Metropolis dynamics of an Ising chain with second-neighbour coupling

Each site of an infinite chain has a spin + or −. A configuration's weight has a factor 3/2 for each pair of equal neighbours and 2 for each equal pair at distance 2. Each site flips at the rate min(1, new weight/old weight). Bound the generator's gap Δ in equilibrium.

All bounds are rounded outwards (lower ones down, upper ones up), and the certificate's g − Σa is rounded down. The percentage width comes from the printed bounds, as does the percentage after “at least”, which is rounded down.

Minus the generator is H = Σhᵢ, where hᵢ flips site i (the dot), and is a projector times the sum g of its two rates:
context | + → − | − → + | g
++·++ | 1/9 | 1 | 10/9
++·+− −+·++ | 4/9 | 1 | 13/9
++·−+ +−·++ | 1/4 | 1 | 5/4
++·−− +−·+− −+·−+ −−·++ | 1 | 1 | 2
+−·−+ | 9/16 | 1 | 25/16
+−·−− −−·−+ | 1 | 4/9 | 13/9
−+·+− | 1 | 9/16 | 25/16
−+·−− −−·+− | 1 | 1/4 | 5/4
−−·−− | 1 | 1/9 | 10/9

Path coupling gives Δ ≥ κ if a one-site difference between two copies always heals faster, by κ, than it spreads. It spreads to a neighbour at the difference of that neighbour's two flip rates. The worst contexts, one for each net rate:
context | healing rate | spreading rates at offsets −2,−1,1,2 | net
+++−·+++− | 5/4 | 3/4, 0, 5/9, 5/9 | −11/18
++++·++−+ | 10/9 | 1/3, 5/36, 5/9, 3/4 | −2/3
++−−·−−+− | 10/9 | 0, 5/9, 5/9, 3/4 | −3/4
+−++·+++− | 10/9 | 3/4, 5/9, 5/36, 5/9 | −8/9
+−++·++−+ | 10/9 | 3/4, 5/9, 5/9, 3/4 | −3/2
So it fails.

On 2 free sites (in parentheses) between fixed ones, the slowest blocks of H are
++(++,+−,−+,−−)++ (and 1 more with this spectrum): [[8,−4,−4,0], [−36,45,0,−9], [−36,0,45,−9], [0,−36,−36,72]]/36, characteristic polynomial x(4x − 5)(36x² − 125x + 90), eigenvalues 0, 1.02, 5/4, 2.45
++(++,+−,−+,−−)+− (and 3 more with this spectrum): [[20,−16,−4,0], [−36,45,0,−9], [−36,0,72,−36], [0,−36,−36,72]]/36, characteristic polynomial x(36x³ − 209x² + 364x − 195), eigenvalues 0, 1.09, 1.59, 3.12
++(++,+−,−+,−−)−+ (and 3 more with this spectrum): [[100,−36,−64,0], [−144,288,0,−144], [−144,0,225,−81], [0,−144,−144,288]]/144, characteristic polynomial x(576x³ − 3604x² + 6829x − 3990), eigenvalues 0, 1.18, 1.77, 3.30
+−(++,+−,−+,−−)+− (and 1 more with this spectrum): [[20,−16,−4,0], [−9,18,0,−9], [−16,0,32,−16], [0,−16,−4,20]]/16, characteristic polynomial x(4x − 5)(32x² − 140x + 145), eigenvalues 0, 5/4, (35 − √65)/16, (35 + √65)/16

On 3 free sites, the slowest blocks of H are
++(+++,++−,+−+,+−−,−++,−+−,−−+,−−−)++ (and 1 more with this spectrum): [[48,−16,−16,0,−16,0,0,0], [−144,244,0,−36,0,−64,0,0], [−144,0,216,−36,0,0,−36,0], [0,−144,−144,432,0,0,0,−144], [−144,0,0,0,244,−64,−36,0], [0,−144,0,0,−144,369,0,−81], [0,0,−144,0,−144,0,432,−144], [0,0,0,−144,0,−144,−144,432]]/144, eigenvalues 0, 0.829, 1.30, 1.52, 2.20, …
+−(+++,++−,+−+,+−−,−++,−+−,−−+,−−−)+− (and 1 more with this spectrum): [[164,−64,−64,0,−36,0,0,0], [−144,432,0,−144,0,−144,0,0], [−144,0,369,−144,0,0,−81,0], [0,−144,−144,432,0,0,0,−144], [−144,0,0,0,432,−144,−144,0], [0,−144,0,0,−81,369,0,−144], [0,0,−144,0,−144,0,432,−144], [0,0,0,−64,0,−64,−36,164]]/144, characteristic polynomial x(x − 2)(36x − 77)(16x − 57)(x − 4)(576x³ − 4436x² + 8653x − 4450), eigenvalues 0, 0.828, 1.86, 2, 77/36, …

A short certificate, checked exactly, is M = 0.5{h₁,h₂} + 0.5{h₂,h₃} + {h₁,h₃} + ΣᵢΣ_P aᵢ(P) g(P) Pᵢ ≥ 0, where h = Σg(P) P, with one projector P for each context:
context | g | a₁, a₂, a₃ | g − Σa
++·++ | 10/9 | 0.35, 0.25, 0.36 | 0.151
++·+−, −−·−+ | 13/9 | 0.55, 0.1, 0.64 | 0.154
++·−+, −−·+− | 5/4 | 0.1, 0.05, 0.95 | 0.15
++·−−, −−·++ | 2 | 0.68, 0.5, 0.67 | 0.15
+−·++ | 5/4 | 0.95, 0.05, 0.1 | 0.15
+−·+− | 2 | 0.4, 1.05, 0.4 | 0.15
+−·−+ | 25/16 | 0.6, 0.25, 0.56 | 0.1525
+−·−− | 13/9 | 0.6, 0.1, 0.59 | 0.154
−+·++ | 13/9 | 0.63, 0.1, 0.56 | 0.154
−+·+− | 25/16 | 0.55, 0.27, 0.59 | 0.1525
−+·−+ | 2 | 0.4, 1, 0.45 | 0.15
−+·−− | 5/4 | 1, 0.04, 0.06 | 0.15
−−·−− | 10/9 | 0.35, 0.2, 0.41 | 0.151
The anticommutators have total weight 1 at each distance up to 2, as in H², and farther terms commute and have products ≥ 0. So the translates of M add up to at most H² − 0.15H, and Δ ≥ 0.15.

The transfer matrix on ++, +−, −+, −− is [[6,2,0,0], [0,0,4,3], [3,4,0,0], [0,0,2,6]]/2. From (2x² − 2x − 9)(2x² − 10x + 9) = 0 its top eigenvalue is (5 + √7)/2, with left vector (1, 0.5486, 0.5486, 1) and right (1, 0.8229, 0.8229, 1). Unrounded, these give P(+++) = 0.27034, P(++−) = 0.07415, P(+−+) = 0.08136, P(+−−) = 0.07415, P(−++) = 0.07415, P(−+−) = 0.08136, P(−−+) = 0.07415, P(−−−) = 0.27034.

Upper bounds. A test function Σₓe^(ikx)uₓ gives Δ ≤ f/S, its Dirichlet form over its variance, per site. Below, [w] is 1 where the string w occurs and 0 elsewhere. For u = spin at k = 0, f sums probability × rate × |change|² over one direction of each move that contributes: ++(−→+) 0.0742 × 1 × 4; −+(−→+)++ 0.0203 × 1 × 4; −+(−→+)+− 0.0223 × 9/16 × 4; −+(−→+)−+ 0.00835 × 1 × 4; −+(−→+)−− 0.0304 × 1/4 × 4; +−(−→+)+ 0.0160 × 1 × 4; +−(−→+)−+ 0.0125 × 1 × 4; +−(−→+)−− 0.0457 × 4/9 × 4; −−(−→+)++ 0.0277 × 1 × 4; −−(−→+)+− 0.0304 × 1/4 × 4; −−(−→+)−+ 0.0457 × 4/9 × 4; −−(−→+)−− 0.166 × 1/9 × 4. S is the Fourier sum of the covariances at all distances, and both come from unrounded values. The best few distinct bounds from each length of string, with k the best multiple of π/2 or π/3 for each u:
u | mean | covariance at distance 0, 1, … | k | S | f | Δ ≤
spin | 0 | 1.00, 0.378, 0.407 | 0 | 4.19 | 0.983 | 0.235
[++] | 0.344 | 0.226, 0.152, 0.0935 | 0 | 1.15 | 0.389 | 0.339
[+−] | 0.156 | 0.131, −0.0242, 0.0184 | 0 | 0.101 | 0.143 | 1.42
[+++] | 0.270 | 0.197, 0.139, 0.0934 | 0 | 1.043 | 0.4121 | 0.396
[+−+] | 0.0814 | 0.0747, −0.00662, 0.0156 | π | 0.1320 | 0.1942 | 1.48
[++++] | 0.212 | 0.167, 0.121, 0.0856, 0.0575 | 0 | 0.9311 | 0.4336 | 0.466
Optimizing u on 3, 4, 5, 7, 9 sites (4, 8, 16, 64, 256 parameters, 0.4 s) gives Δ ≤ 0.2343, 0.2343, 0.23250, 0.23240, 0.23240 at k = 0.

Lower bounds. Let εₘ be the least nonzero level of m consecutive terms with the worst fixed boundary. Terms more than 2 apart commute, so their products are ≥ 0, and ‖h‖ ≤ 2. Squaring the block and adding its translates, as Knabe did, then gives Δ ≥ (mεₘ − 2² × 2)/(m − 2), which no length below makes positive. More flexibly, a semidefinite program makes Σᵢⱼhᵢhⱼ/(m − |i − j|) − γΣhᵢ/m + Y⊗1 − 1⊗Y ≥ 0 on the block, where Y acts on the excited states of m − 1 terms, within each class of strings that they connect. Over all translates Y cancels and only distant products are missing, so H² ≥ γH and Δ ≥ γ.
m | largest matrix | εₘ ≥ | that boundary | unknowns in Y | γ | seconds
3 | 8 | 0.8278 | +−…+− | 96 | 0.190 | 0.09
4 | 16 | 0.6555 | +−…+− | 448 | 0.220 | 0.2
5 | 32 | 0.5376 | +−…+− | 1920 | 0.2298 | 2
6 | 64 | 0.4670 | +−…+− | 7936 | 0.23164 | 67
7 | 128 | 0.4180 | +−…+− | – | not run | 0.1
8 | 256 | 0.3834 | +−…+− | – | not run | 0.5

What mattered at m = 5. Each version of that inequality is limited by a worst block state (uncertified), whose products at distance 0, 1, … add up to about the best γ, in units of its energy. With Y = 0 it has 16, 17, 34, 17, 16% of its energy on successive terms (averaged over degenerate states), whereas Y forces equal shares.
version | % of its energy in the leading contexts | products by distance | γ
Y = 0 | ++·+−: 10, +−·−−: 10, −+·++: 10, −−·−+: 10, the rest: 60 | 1.5182, −0.5139, −0.9464, 0.0062, 0.0057 | 0.0699
no products beyond distance 2 | ++·++: 12, −−·−−: 12, ++·+−: 7, +−·−−: 7, the rest: 62 | 1.442, −0.431, −0.800 | 0.211
full | ++·−−: 12.3, −−·++: 12.3, ++·+−: 8.3, +−·−−: 8.3, the rest: 58.8 | 1.539, −0.506, −0.809, 0.003, 0.003 | 0.2298

So 0.23164 ≤ Δ ≤ 0.23240, a width of 0.33% of the upper bound. The level ε₈ exceeds Δ by at least 64%.